Rydberg blockade on an 8-site patch of the Lieb lattice, at detuning Δ = 1.5

8 atoms sit on a square grid of spacing 1 (dots are empty):
  .  1  .
  2  3  4
  .  5  .
  6  7  8
A radius of 1.6 blockades 13 pairs: 1–2, 1–3, 1–4, 2–3, 2–5, 3–4, 3–5, 4–5, 5–6, 5–7, 5–8, 6–7, 7–8. No such pair may be doubly excited. In units of half the Rabi frequency, H = −Σ σˣᵢ − Δk on the allowed configurations, where k counts excited atoms and Δ = 1.5. Bound the lowest energy E₀.

Bounds, including those on Hψ/ψ, ⟨k⟩ and the cliques' levels, are rounded outwards (lower ones down, upper ones up). Widths come from the printed bounds.

Keeping the blockade only inside the cliques {1,3,4}, {2}, {5,7,8}, {6} enlarges the space, which can only lower the energy. Each clique is then a superatom whose drive grows as √size, with lowest level −(1.5 + √(2.25 + 4×3))/2 > −2.638 and −(1.5 + √(2.25 + 4×1))/2 = −2, so E₀ ≥ −2×2.638 − 2×2 = −9.276.

Off-diagonal elements are ≤ 0, so E₀ ≥ min Hψ/ψ for any ψ > 0 (Barta). The N(k) configurations with k excitations leave at most F(k) atoms free to be excited. Take ψ = 1.17ᵏ. Then Hψ/ψ (last column) is lowest for an excited set that leaves the most free:
k | N | such a set | its free atoms | F | −k/1.17 − 1.5k − 1.17F ≥
0 | 1 | {} | {1…8} | 8 | −9.36
1 | 8 | {6} | {1,2,3,4,8} | 5 | −8.21
2 | 15 | {6,8} | {1,2,3,4} | 4 | −9.39
3 | 7 | {2,4,6} | {8} | 1 | −8.24
4 | 1 | {2,4,6,8} | {} | 0 | −9.42
So this ψ gives E₀ ≥ −9.42. From above, ψ = 2.4ᵏ weights the rows by N×5.76ᵏ ≈ 1, 46.1, 498, 1338, 1101. The unrounded weights give ⟨k⟩ ≥ 3.170, so E₀ ≤ −(1.5 + 2/2.4)⟨k⟩ ≤ −7.39.

Now let ψ be any function of k. Barta gives E₀ ≥ −8.79 if every ratio r(k) = ψ(k+1)/ψ(k) has F(k)r(k) ≤ 8.79 − 1.5k − k/r(k−1). Rounding each down:
  r(0) = 8.79/8 → 1.098
  r(1) = (8.79 − 1.5 − 1/1.098)/5 → 1.275
  r(2) = (8.79 − 3 − 2/1.275)/4 → 1.055
  r(3) = (8.79 − 4.5 − 3/1.055)/1 → 1.446
and finally 8.79 − 6 − 4/1.446 ≈ 0.024 ≥ 0. This is a tridiagonal eigenproblem with squared off-diagonals (k+1)F(k) = 8, 10, 12, 4. Rayleigh's upper bound replaces F(k) by its mean (k+1)N(k+1)/N(k), giving 8, 2²×15/8 ≈ 7.50, 3²×7/15 ≈ 4.20, 4²×1/7 ≈ 2.29.

Or each excited atom brings its own factor:
atoms | neighbours | factor | true occupation ≈
6, 8 | 6: {5,7} | 1.71 | 0.78
1 | 1: {2,3,4} | 0.37 | 0.01
2, 4 | 2: {1,3,5} | 1.71 | 0.76
7 | 7: {5,6,8} | 0.37 | 0.01
3 | 3: {1,2,4,5} | 0.37 | 0.01
5 | 5: {2,3,4,6,7,8} | 0.37 | 0.0001
Of the 32 configurations, none is worse than the first of these three:
  {3,7} excited, none free: −3 − 2/0.37 ≥ −8.406
  {1,7} excited, none free: −3 − 2/0.37 ≥ −8.406
  {1,5} excited, none free: −3 − 2/0.37 ≥ −8.406
So E₀ ≥ −8.406, against −9.42 with one factor.

Barta's and Rayleigh's bounds, each optimized separately, with parameters counted after symmetry and widths relative to the 2.05768 that driving provably gains below −6:
  ψ(k), from the two tridiagonal eigenvalues (4 parameters): [−8.7840, −7.4751], 64%
  a factor per excited atom (6 parameters): [−8.3390, −8.0524], 14%
  × a function of k (9 parameters): [−8.1886, −8.0540], 6.5%
  × a factor per free atom (13 parameters): [−8.0590, −8.0576], 0.068%
  × pair factors at distance 2 in the blockade graph (17 parameters): [−8.05806, −8.05768], 0.018%
  eigenvector (all 32 configurations): [−8.05769, −8.05768]

Eigenvectors also give E₀ ≥ −7.3036 at Δ = 1.25 and −8.8537 at 1.75. By concavity in Δ, the ground state's ⟨k⟩ lies between 4(8.05768 − 7.3036) = 3.01632 and 4(8.8537 − 8.05768) = 3.18408. So a measurement finds the one maximum independent set with probability ≥ ⟨k⟩ − 3 ≥ 0.01632 (numerically 0.37).